Sharing out the kinetic energy in Li₂He₂H₄¹³⁺ as a piece of the face-centred cubic lattice

Nuclei 1–8, of charges 2, 2, 3, 3, 1, 1, 1, 1, are fixed at (0,0,0), (0,0,2), (0,1,1), (1,0,1), (1,1,0), (1,1,2), (1,2,1) and (2,1,1), in units of 0.6/√2. An electron in ℝ³, at distances r₁, …, r₈ from them, has H = −½Δ − 2/r₁ − 2/r₂ − 3/r₃ − 3/r₄ − 1/r₅ − 1/r₆ − 1/r₇ − 1/r₈ in atomic units. How well do fragments of fewer than 8 nuclei bound its ground energy E from below?

Bounds are rounded outwards (lower ones down, upper ones up). Gaps, and the percentages of them closed, come from the printed bounds.

The point group C₂v makes the sites within {1,2}, {3,4}, {5,6} and {7,8} equivalent. The distances are
site | to 1 | to 2 | to 3 | to 4 | to 5 | to 6 | to 7 | to 8
1 | 0 | 0.849 | 0.6 | 0.6 | 0.6 | 1.04 | 1.04 | 1.04
3 | 0.6 | 0.6 | 0 | 0.6 | 0.6 | 0.6 | 0.6 | 0.849
5 | 0.6 | 1.04 | 0.6 | 0.6 | 0 | 0.849 | 0.6 | 0.6
7 | 1.04 | 1.04 | 0.6 | 0.849 | 0.6 | 0.6 | 0 | 0.6

If H is an average of Hamiltonians with charges on fewer sites, E is at least the average of their ground energies, since H's ground state is a trial state for each of these fragments. If each fragment's weight is shared among its images under C₂v, it's enough to match the total charges 4 on {1,2}, 6 on {3,4}, 2 on {5,6} and 2 on {7,8}. Single atoms do best with charge 14 each and the weights 2/7, 3/7, 1/7 and 1/7, which gives E ≥ −98. For more sites, a search with linear programs picks weights, and charges in steps of 1. Beyond pairs it skips some sets of sites, favouring the most spread out. Pairs are certified in spheroidal coordinates, larger fragments by Birman–Schwinger.

With nearest-neighbour pairs:
−½Δ − 7/r₁ − 7/r₃ (sites 0.6 apart) ≥ −38.18, weight 3/7
−½Δ − 7/r₁ − 7/r₅ (sites 0.6 apart) ≥ −38.18, weight 1/7
−½Δ − 7/r₃ − 7/r₅ (sites 0.6 apart) ≥ −38.18, weight 1/7
−½Δ − 7/r₃ − 7/r₇ (sites 0.6 apart) ≥ −38.18, weight 2/7
The charges add up: (3/7)(7) + (1/7)(7) = 4 on {1,2}; (3/7)(7) + (1/7)(7) + (2/7)(7) = 6 on {3,4}; (1/7)(7) + (1/7)(7) = 2 on {5,6}; (2/7)(7) = 2 on {7,8}. So E ≥ −(3/7)(38.18) − (1/7)(38.18) − (1/7)(38.18) − (2/7)(38.18) ≥ −38.18.

With all pairs:
−½Δ − 7/r₁ − 7/r₂ (sites 0.849 apart) ≥ −33.37, weight 1/7
−½Δ − 7/r₁ − 7/r₆ (sites 1.04 apart) ≥ −31.46, weight 2/7
−½Δ − 7/r₃ − 7/r₄ (sites 0.6 apart) ≥ −38.18, weight 2/7
−½Δ − 7/r₃ − 7/r₈ (sites 0.849 apart) ≥ −33.37, weight 2/7
The charges add up: (1/7)(14) + (2/7)(7) = 4 on {1,2}; (2/7)(14) + (2/7)(7) = 6 on {3,4}; (2/7)(7) = 2 on {5,6}; (2/7)(7) = 2 on {7,8}. So E ≥ −(1/7)(33.37) − (2/7)(31.46) − (2/7)(38.18) − (2/7)(33.37) ≥ −34.20.

With triples:
−½Δ − 5/r₁ − 5/r₂ − 5/r₇ (sites 0.849, 1.04, 1.04 apart) ≥ −24.61, weight 3/23
−½Δ − 4/r₁ − 5/r₃ − 5/r₄ (sites 0.6, 0.6, 0.6 apart) ≥ −30.54, weight 4/23
−½Δ − 5/r₁ − 4/r₃ − 5/r₆ (sites 0.6, 1.04, 0.6 apart) ≥ −26.74, weight 2/5
−½Δ − 4/r₃ − 5/r₄ − 4/r₇ (sites 0.6, 0.6, 0.849 apart) ≥ −25.78, weight 3/23
−½Δ − 4/r₃ − 5/r₄ − 5/r₇ ≥ −27.87, weight 19/115
The charges add up: (3/23)(10) + (4/23)(4) + (2/5)(5) = 4 on {1,2}; (4/23)(10) + (2/5)(4) + (3/23)(9) + (19/115)(9) = 6 on {3,4}; (2/5)(5) = 2 on {5,6}; (3/23)(5) + (3/23)(4) + (19/115)(5) = 2 on {7,8}. So E ≥ −(3/23)(24.61) − (4/23)(30.54) − (2/5)(26.74) − (3/23)(25.78) − (19/115)(27.87) ≥ −27.19.

With quadruples:
−½Δ − 4/r₁ − 4/r₂ − 3/r₃ − 5/r₈ (sites 0.849, 0.6, 1.04, 0.6, 1.04, 0.849 apart) ≥ −25.97, weight 2/17
−½Δ − 4/r₁ − 4/r₂ − 4/r₅ − 4/r₆ (sites 0.849, 0.6, 1.04, 1.04, 0.6, 0.849 apart) ≥ −26.32, weight 7/136
−½Δ − 3/r₁ − 3/r₃ − 3/r₄ − 3/r₆ (sites 0.6, 0.6, 1.04, 0.6, 0.6, 0.6 apart) ≥ −21.42, weight 11/34
−½Δ − 4/r₁ − 4/r₃ − 4/r₄ − 4/r₆ ≥ −31.11, weight 21/136
−½Δ − 3/r₁ − 3/r₃ − 4/r₄ − 4/r₇ (sites 0.6, 0.6, 1.04, 0.6, 0.6, 0.849 apart) ≥ −25.06, weight 6/17
The charges add up: (2/17)(8) + (7/136)(8) + (11/34)(3) + (21/136)(4) + (6/17)(3) = 4 on {1,2}; (2/17)(3) + (11/34)(6) + (21/136)(8) + (6/17)(7) = 6 on {3,4}; (7/136)(8) + (11/34)(3) + (21/136)(4) = 2 on {5,6}; (2/17)(5) + (6/17)(4) = 2 on {7,8}. So E ≥ −(2/17)(25.97) − (7/136)(26.32) − (11/34)(21.42) − (21/136)(31.11) − (6/17)(25.06) ≥ −24.99.

All 8 nuclei together, with 11 Sturmian shells each, give −24.007 ≤ E ≤ −23.977 in 2.0 s. Gaps are measured from −23.977.
fragments | site sets tried | lower | gap/(−E) | previous gap closed | added time
atoms | 4 | −98 | 309% | – | –
nearest-neighbour pairs | 7 | −38.18 | 59% | 81% | 0.2 s
all pairs | 12 | −34.20 | 43% | 28% | 0.3 s
triples | 16 | −27.19 | 13% | 69% | 14 s
quadruples | 13 | −24.99 | 4.2% | 68% | 32 s

By weight, the chosen pairs are 0.832 apart, against 0.730 over all 28 pairs. Searching again without one pair and its equivalents takes −34.20 to −35.85 for {3,4}, −34.75 for {1,6}, −34.34 for {1,2} and −34.34 for {3,8}. The pair bound lets each fragment choose its own state, with these uncertified moments:
state | ⟨−½Δ⟩ | ⟨1/r⟩ at 1,2 | ⟨1/r⟩ at 3,4 | ⟨1/r⟩ at 5,6 | ⟨1/r⟩ at 7,8
{1,2}, charges 7, 7 | 22.4 | 3.98 | – | – | –
{1,6}, charges 7, 7 | 23.5 | 3.92 | – | 3.92 | –
{3,4}, charges 7, 7 | 21.4 | – | 4.25 | – | –
{3,8}, charges 7, 7 | 22.4 | – | 3.98 | – | 3.98
all 8 | 6.6 | 1.84 | 2.77 | 1.82 | 1.47
On average they pay 22.4 of kinetic energy for 56.6 of attraction, where the real state pays 6.6 for 30.6.